Chiral XY chain in the potential 0.6(1 − cos x) + 0.4(1 − cos 2x)

An infinite classical chain has planar spins at angles xᵢ, and H = Σ [W(xᵢ₊₁ − xᵢ) + V(xᵢ)], with W(d) = 1 − cos(d − a) and V(x) = 0.6(1 − cos x) + 0.4(1 − cos 2x). Bound the least energy per site, E₀, over all configurations and mean twists, for a = 45°, 55°, 95°, 120°, 130° and 165°.

Bounds are rounded outwards (lower ones down, upper ones up). Gaps come from the printed bounds.

Give the link from x to y the energy W(y − x) + (V(x) + V(y))/2 + u(y) − u(x). For any bounded u the last two terms telescope, so the cheapest link bounds E₀ from below. The symmetry (x, y) → (−y, −x) allows an odd u, so take u = Σ bₘ sin mx, with m = 1 to n. A linear program chooses the bₘ, and interval arithmetic on a refined grid, with a bound on the curvature between its points, proves each minimum. By periodicity only |y − x − a| ≤ π matters.

For a = 45°, the trial state, from a search of periodic ones, has every x = 0°. It gives E₀ ≤ 0.29290, while states with mean steps of 51.4° and 60° lie 149% and 174% higher (such comparisons use unrounded energies, and omit rivals with periods over 7 sites, which can lie closer or slightly lower). With u = 0 a cheapest link runs from about −15° to 15°, and changes sin x by 0.52, which a chain cannot do on average. Percentages are relative to the upper bound.

n | bₘ | lower bound | gap
0 | – | 0.107 | 63%
1 | 0.7 | 0.29287 | 0.010%

For a = 55°, the trial state has every x = 0°. It gives E₀ ≤ 0.42643, while states with mean steps of 51.4° and 60° lie 74% and 86% higher. With u = 0 a cheapest link runs from about −18° to 18°, and changes sin x by 0.62.

n | bₘ | lower bound | gap
0 | – | 0.160 | 62%
1 | 0.82 | 0.42642 | 0.0023%

For a = 95°, the trial state takes x = 0°, 51.2°, 180°, 308.8° and repeats 360° further on, a mean step of 90°. It gives E₀ ≤ 0.87860, while states with mean steps of 102.9° and 72° lie 1.5% and 3.9% higher. With u = 0 a cheapest link runs from about −32° to 32°, and changes sin x by 1.1.

n | bₘ | lower bound | gap
0 | – | 0.458 | 48%
1 | 0.38 | 0.8107 | 7.7%
2 | 0.3658, 0.0094 | 0.8129 | 7.5%
3 | 0.2938, −0.0147, 0.0791 | 0.86975 | 1.0%
5 | not listed | 0.87725 | 0.15%

For a = 120°, the trial state takes x = 36.6°, 180°, 323.4° and repeats 360° further on, a mean step of 120°. It gives E₀ ≤ 0.82845, while states with mean steps of 102.9° and 144° lie 10% and 11% higher. With u = 0 a cheapest link runs from about −42° to 42°, and changes sin x by 1.3.

n | bₘ | lower bound | gap
0 | – | 0.703 | 15%
1 | 0.1 | 0.7502 | 9.4%
2 | 0.239, −0.091 | 0.82792 | 0.064%

For a = 130°, the trial state takes x = 35.6°, 180°, 324.4° and repeats 360° further on, a mean step of 120°. It gives E₀ ≤ 0.83710, while states with mean steps of 144° and 154.3° lie 3.0% and 6.1% higher. With u = 0 a cheapest link runs from about 10° to 151°, and changes sin x by 0.31.

n | bₘ | lower bound | gap
0 | – | 0.691 | 17%
1 | 0.1 | 0.706 | 16%
2 | 0.19, −0.13 | 0.8121 | 3.0%
3 | 0.257, −0.125, −0.049 | 0.8260 | 1.3%
5 | not listed | 0.83701 | 0.011%

For a = 165°, the trial state takes x = 0°, 180° and repeats 360° further on, a mean step of 180°. It gives E₀ ≤ 0.63408, while states with mean steps of 154.3° and 144° lie 24% and 34% higher. With u = 0 a cheapest link runs from about 3° to 172°, and changes sin x by 0.087.

n | bₘ | lower bound | gap
0 | – | 0.6087 | 4.0%
1 | 0.03 | 0.6097 | 3.8%
2 | 0, −0.13 | 0.63407 | 0.0016%

The lower bounds took 3 s.